The mixture A₃B₃ in a three-dimensional trap, with Coulomb forces

Three bosons A of mass 1 and three bosons B of mass 6 move in ℝ³, each with p²/2m + ½mx² (ħ = ω = 1). A pair at distance r has V = 9/r for AA, V = 9/r for AB and V = 9/r for BB. E is the ground-state energy.

Bounds, including those on the pairs' levels, are rounded outwards (lower ones down, upper ones up). The gap and its percentage come from the printed numbers.

The total mass is 3 + 18 = 21. Post's identity makes H − 3/2 a sum of pair terms ½wp² + ½kr² + V, with k = mm′/21 and w = (m + m′)²/(21mm′). Bazley's projection certifies their levels.
pair | number | k | w | √(wk) | first order | level ≥
AA | 3 | 1/21 | 4/21 | 0.09524 | 0.1429 + 7.1810 | 2.4354
AB | 9 | 2/7 | 7/18 | 0.3333 | 0.5000 + 9.4021 | 4.5671
BB | 3 | 12/7 | 4/21 | 0.5714 | 0.8571 + 17.5897 | 8.2686
So E ≥ 1.5 + 3 × 2.4354 + 9 × 4.5671 + 3 × 8.2686 = 74.7159.

The internal kinetic energy of A₃ and B₃ can be reshared, since any normalized mix of pᵢ − P/N, pⱼ − P′/N′ and two species' relative momentum is conjugate to r, with P and P′ their total momenta. A share s from N bosons of total mass M gives like pairs w = 4s/M, and n unlike pairs √w = Σ√(s(N − 1)²/Mn) + √((M + M′)²/21MM′n). A gives 0.14 (was 1/7) to AA and 0.86 (was 6/7) to AB; B gives 0.14 (was 1/7) to AB and 0.86 (was 6/7) to BB (0.52 s to optimize).
pair | w, rounded down | √(wk) | first order | level ≥
AA | 0.14 × 4/3 ≥ 0.18666 | 0.09428 | 0.1414 + 7.2174 | 2.4346
AB | [√(0.86 × 4/27) + √(0.14 × 2/81) + √(7/162)]² ≥ 0.38888 | 0.3333 | 0.5000 + 9.4021 | 4.5671
BB | 0.86 × 2/9 ≥ 0.19111 | 0.5724 | 0.8586 + 17.5751 | 8.2695
Now E ≥ 1.5 + 3 × 2.4346 + 9 × 4.5671 + 3 × 8.2695 = 74.7162.

From above take exp(−½Σar²), with a = −0.058 for AA, 0.091 for AB and 0.18 for BB. A pair has ⟨r²⟩ = (3/2)R and ⟨1/r⟩ = 2/√(πR), where R is its resistance in a network of conductances a. Modes within A have stiffness −3 × 0.058 + 3 × 0.091 = 0.099 and within B have stiffness 3 × 0.091 + 3 × 0.18 = 0.813. Energies are rounded up.
pair | R | (3/4)a(1/m + 1/m′) | (3/4)kR | ⟨V⟩ | all such pairs
AA | 2/0.099 ≈ 20.20202 | −0.0870 | 0.7216 | 2.2595 | 8.6823
AB | (2/3)/0.099 + (2/3)/0.813 + 1/0.8190 ≈ 8.775 | 0.0797 | 1.8804 | 3.4283 | 48.4956
BB | 2/0.813 ≈ 2.460 | 0.0450 | 3.1629 | 6.4749 | 29.0484
With the centre of mass, E ≤ 87.7263.

So 74.7162 ≤ E ≤ 87.7263. The gap 13.0101 is 23% of the trial state's Σ|⟨V⟩| = 57.1, and resharing gained little. Gaussians of the unrounded widths overshoot the reshared levels by totals of 1.6603 for AA, 6.9735 for AB and 4.2797 for BB, leaving 0.0966 for the trial state's extra kinetic energy and rounding.

Scaling every V gives:
V for AB | A's share to AB | Post | reshared | upper
1.8/r | 0.87 | 29.544 | 29.543 | 32.272
36/r | 0.86 | 179.295 | 179.295 | 217.375